The ground-state spin of spins 3/2 on an elongated hexagonal pyramid

All 13 sites have spin s = 3/2. H = Σ J Sᵢ·Sⱼ over 24 bonds:
J = 2 on 1–13, 2–13, 3–13, 4–13, 5–13, 6–13, 7–8, 7–12, 8–9, 9–10, 10–11, 11–12
J = 1 on 1–2, 1–6, 1–7, 2–3, 2–8, 3–4, 3–9, 4–5, 4–10, 5–6, 5–11, 6–12
Without diagonalizing, which total spin from 1/2 to 39/2 has the least energy E(S)? M is the total Sᶻ.

Bounds, including those in the coupled state's steps, are rounded outwards (lower ones down, upper ones up). Differences and the percentage come from the printed bounds.

Lieb–Mattis fails on the loop 1–2–13–1, with its 3 antiferromagnetic bonds. A best collinear state turns 2, 4, 6, 7, 9, 11 down and frustrates 1–13, 3–13, 5–13, for an energy −81 + 2×13.5 = −54 and |M| = 3/2.

S(A) sums the spins on the sites A, and a ⊗ b → c gives the sizes of two spins and of their sum. In a coupled state Sᵢ acts as gᵢS(A) (projection theorem), with g = 1 at first. Joining A to B adds the energy K times the product S(A)·S(B), where K = Σ J gᵢgⱼ over the bonds between them:
  Align S(1,3,5) to 9/2: g = 1/3.
  Align S(4,9,11) to 9/2: g = 1/3.
  Align S(6,7) to 3: g = 1/2.
  S(4,9,11) with S₁₀, 9/2 ⊗ 3/2 → 3: product (12 − 24.75 − 3.75)/2 = −8.25, K = 1×(1/3) + 2×2×(1/3) = 5/3, energy −13.75; g scales by (24.75 − 8.25)/12 = 11/8 and −3/8.
  S(4,9,10,11) with S(6,7), 3 ⊗ 3 → 6: product (42 − 12 − 12)/2 = 9, K = 0, energy 0; g scales by 1/2 and 1/2.
  S(4,6,7,9,10,11) with S₁₂, 6 ⊗ 3/2 → 9/2: product (24.75 − 42 − 3.75)/2 = −10.5, K = 1×(1/4) + 2×(1/4) + 2×(11/48) = 29/24, energy −12.6875; g scales by (42 − 10.5)/24.75 = 14/11 and −3/11.
  S(1,3,5) with S₁₃, 9/2 ⊗ 3/2 → 4: product (20 − 24.75 − 3.75)/2 = −4.25, K = 3×2×(1/3) = 2, energy −8.5; g scales by (24.75 − 4.25)/20 = 41/40 and −1/40.
  S₂ with S(4,6,7,9,10,11,12), 3/2 ⊗ 9/2 → 6: product (42 − 3.75 − 24.75)/2 = 6.75, K = 0, energy 0; g scales by (3.75 + 6.75)/42 = 1/4 and 3/4.
  S(1,3,5,13) with S(2,4,6,7,9,10,11,12), 4 ⊗ 6 → 2: product (6 − 20 − 42)/2 = −28, K = 2×1×(1/4)×(41/120) + 3×1×(21/88)×(41/120) + 4×1×(7/32)×(41/120) + 2×(−1/40)×(1/4) + 2×(−1/40)×(7/32) + 2×(−1/40)×(21/88) > 0.679024, energy < −19.0126; g scales by (20 − 28)/6 = −4/3 and 7/3.
  S(1…7,9…13) with S₈, 2 ⊗ 3/2 → 1/2: product (0.75 − 6 − 3.75)/2 = −4.5, K = 1×(7/12) + 2×(49/88) + 2×(49/96) = 1435/528, energy −4305/352.
So min E ≤ −13.75 − 12.6875 − 8.5 − 19.0126 − 4305/352 < −66.180, with S = 1/2. A matrix-product state certifies E(3/2) ≤ −71.042. Any sector with a lower bound above that is out.

Split H − 5.4M into solvable pieces and their symmetry images, whose minima add up to a lower bound. M′ is a piece's own M:
  0.2 S₁·S₇ − 0.4M′ is least at 3/2 ⊗ 3/2 → 1: 0.2×(−2.75) − 0.4×1 = −0.95; likewise S₂·S₈, S₃·S₉, S₄·S₁₀, S₅·S₁₁ and S₆·S₁₂
  0.9 S₇·S₈ − 0.9M′ is least at 3/2 ⊗ 3/2 → 0: 0.9×(−3.75) − 0.9×0 = −3.375; likewise S₇·S₁₂, S₈·S₉, S₉·S₁₀, S₁₀·S₁₁ and S₁₁·S₁₂
  0.35 S₇·S(8,12) is least at 3/2 ⊗ 3 → 3/2: 0.35×(−6) = −2.1; likewise S₈·S(7,9), S₉·S(8,10), S₁₀·S(9,11), S₁₁·S(10,12) and S₁₂·S(7,11)
  0.8 S₁₃·S(1…6) is least at 3/2 ⊗ 9 → 15/2: 0.8×(−15) = −12
  0.3 S(1,2,13)² − 0.9M′ is least at spin 1/2: 0.3×0.75 − 0.9×(1/2) = −0.225; likewise S(1,6,13)², S(2,3,13)², S(3,4,13)², S(4,5,13)² and S(5,6,13)²
  0.4 S(1,8)·S(2,7) − 1.6M′ is least at 3 ⊗ 3 → 3: 0.4×(−6) − 1.6×3 = −7.2 [6 images]
Bonds in several pieces get their full J: 0.6 + 0.4 = 1 on 1–2; 2×0.4 + 0.2 = 1 on 1–7; 0.8 + 2×0.6 = 2 on 1–13; 0.9 + 0.4 + 2×0.35 = 2 on 7–8 (and bonds equivalent by symmetry). The pieces' fields total 2×1.6 + 2×0.9 + 0.4 = 5.4 on 1…12; 6×0.9 = 5.4 on 13. Subtract the squares' s(s+1) terms, 20.25. The sum is −6×0.95 − 6×3.375 − 6×2.1 − 12 − 6×0.225 − 6×7.2 − 20.25 = −115.35, so at M = S, E(S) ≥ −115.35 + 5.4S. That reaches −71.042 at S ≈ 8.21, and excludes S ≥ 17/2.

A moment bound minimizes ⟨H⟩ requiring only ⟨O†O⟩ ≥ 0 for spin polynomials O of a given degree (at degree 3, scalars and vectors on connected sites), and that S² acts as S(S+1) in the moments used. Optimality adds two facts about a sector's lowest state: ⟨[H, Sᵢ·Sⱼ×Sₖ]⟩ = 0, and ⟨[O, [H, O]]⟩ ≥ 0 for O = Σ c Sᵢ·Sⱼ. Certified bounds on E(S) (costs are for S = 3/2), with a dash where one wasn't run:
S | multiplets | degree 1 (12 moments, <0.1 s) ≥ | degree 2 (322, 0.4 s) ≥ | + optimality (322, 0.7 s) ≥ | + degree 3 (1966, 6 s) ≥ | trial ≤
1/2 | 369,512 | −98.557 | −71.689 | −71.579 | −71.126 | −70.987
3/2 | 679,172 | −99.101 | −71.817 | −71.732 | −71.211 | −71.042
5/2 | 884,520 | −98.946 | −71.282 | −71.205 | −70.667 | −70.481
7/2 | 966,602 | −98.137 | −70.108 | – | – | –
9/2 | 933,712 | −96.676 | −68.281 | – | – | –
11/2 | 815,112 | −94.556 | −65.786 | – | – | –
13/2 | 649,936 | −91.765 | −62.599 | – | – | –
15/2 | 475,696 | −88.286 | −58.680 | – | – | –
The spins not listed are already excluded.

Degree 1 removes none; degree 2 removes S = 7/2 to 15/2; optimality removes none; degree 3 removes S = 5/2. E(3/2) is enclosed to 0.169 (0.24% of 71.042). The bounds don't decide between S = 1/2 and 3/2. The trial energy for S = 1/2 is 0.055 above that for 3/2, and E(1/2) is enclosed to 0.139.

Uncertified mean ⟨Sᶻᵢ⟩ at M = S = 3/2 in the last relaxation (trial state in brackets): 0.42 (0.43) on {1…6}, −0.03 (−0.03) on {7…12}, −0.87 (−0.87) on {13}. Over all sites they add up to M, apart from rounding.